A ring of 22 squares around 1/3 of a flux quantum

· A B · · ·
C D E F G H
I J ○ ○ K L
M N O ○ P Q
R S T U V ·

A flux f = 1/3 threads the hole ○, and the lettered unit squares are field-free, with Neumann walls. Bound the lowest eigenvalue λ₁ of the continuum magnetic Laplacian.

Bounds, including those on the difference between two levels, are rounded outwards (lower ones down, upper ones up). Gaps and that difference come from the printed bounds.

For an upper bound, let ψ have constant modulus, and let its phase change only across the strips from the hole to the outside: F and U of length 1; BE, IJ, KL, OT and PQ of length 2; MNO of length 3. They cross at right angles in O, and add like resistors, to Σ1/length = 29/6, so λ₁ ≤ (2π/3)²/(22×29/6) ≤ 0.0413.

From below, split ψ into its means on the squares and a remainder, which costs at least π². That gives 1/λ₁ ≤ 1/a + 1/π², where a is the lowest level of the squares' graph Laplacian, with the phase 2π/3 on TU. Less 0.0209, that matrix has these Gaussian pivots:

square | neighbours | diagonal | pivot
A | B D | 1.9791 | 1.979
B | A E | 1.9791 | 1.474
C | D I | 1.9791 | 1.979
D | A C E J | 3.9791 | 2.795
E | B D F | 2.9791 | 1.656
F | E G | 1.9791 | 1.375
G | F H K | 2.9791 | 2.252
H | G L | 1.9791 | 1.535
I | C J M | 2.9791 | 2.325
J | D I N | 2.9791 | 1.674
K | G L P | 2.9791 | 2.391
L | H K Q | 2.9791 | 1.620
M | I N R | 2.9791 | 2.357
N | J M O S | 3.9791 | 2.610
O | N T | 1.9791 | 1.596
P | K Q V | 2.9791 | 2.372
Q | L P | 1.9791 | 0.599
R | M S | 1.9791 | 1.390
S | N R T | 2.9791 | 1.316
T | O S U | 2.9791 | 0.898
U | T V | 1.9791 | 0.865
V | P U | 1.9791 | 0.0012

All 22 are positive, so a > 0.0209 and λ₁ ≥ 0.0208. On Crouzeix–Raviart triangles of diameter h:

h | edges | Liu's bound | linear Ritz | gap/Ritz | time
1 | 147 | 0.0228 | 0.0286 | 20% | 40 ms
1/2 | 558 | 0.0243 | 0.0266 | 8.6% | 60 ms
1/4 | 2172 | 0.02492 | 0.02583 | 3.5% | 0.1 s
1/8 | 8568 | 0.02518 | 0.02555 | 1.4% | 0.5 s

Given Liu's bound on a higher level, Lehmann–Goerisch with quartic elements encloses two.

f | graph bound | given | λ₁ | λ₂ | strips' bound
1/10 | 0.00193 | λ₃ ≥ 0.321 | 0.002345 to 0.002347 | 0.1613 to 0.1614 | 3π²/7975 ≤ 0.00372
1/5 | 0.00770 | λ₃ ≥ 0.348 | 0.009322 to 0.009323 | 0.1380 to 0.1381 | 12π²/7975 ≤ 0.0149
3/10 | 0.0170 | λ₃ ≥ 0.379 | 0.02069 to 0.02070 | 0.1111 to 0.1112 | 27π²/7975 ≤ 0.0335
1/3 | 0.0208 | λ₃ ≥ 0.389 | 0.02536 to 0.02537 | 0.1023 to 0.1024 | 4π²/957 ≤ 0.0413
2/5 | 0.0292 | λ₃ ≥ 0.405 | 0.03563 to 0.03564 | 0.08581 to 0.08583 | 48π²/7975 ≤ 0.0595
9/20 | 0.0352 | λ₃ ≥ 0.413 | 0.04324 to 0.04325 | 0.07551 to 0.07552 | 243π²/31900 ≤ 0.0752
1/2 | 0.0384 | λ₃ ≥ 0.415 | 0.04726 to 0.04728 | 0.07058 to 0.07060 | 3π²/319 ≤ 0.0929

At f = 1/2 they avoid crossing by 0.0233 to 0.0234, and the lower quartic state has these probabilities, in percent and uncertified:

   ·  7.2  6.4    ·    ·    ·
 8.1  7.3  5.6  3.0  1.1  0.6
 8.1  7.6    ○    ○  0.3  0.2
 8.0  7.3  6.2    ○  0.1 <0.1
 7.9  7.0  5.1  2.3  0.6    ·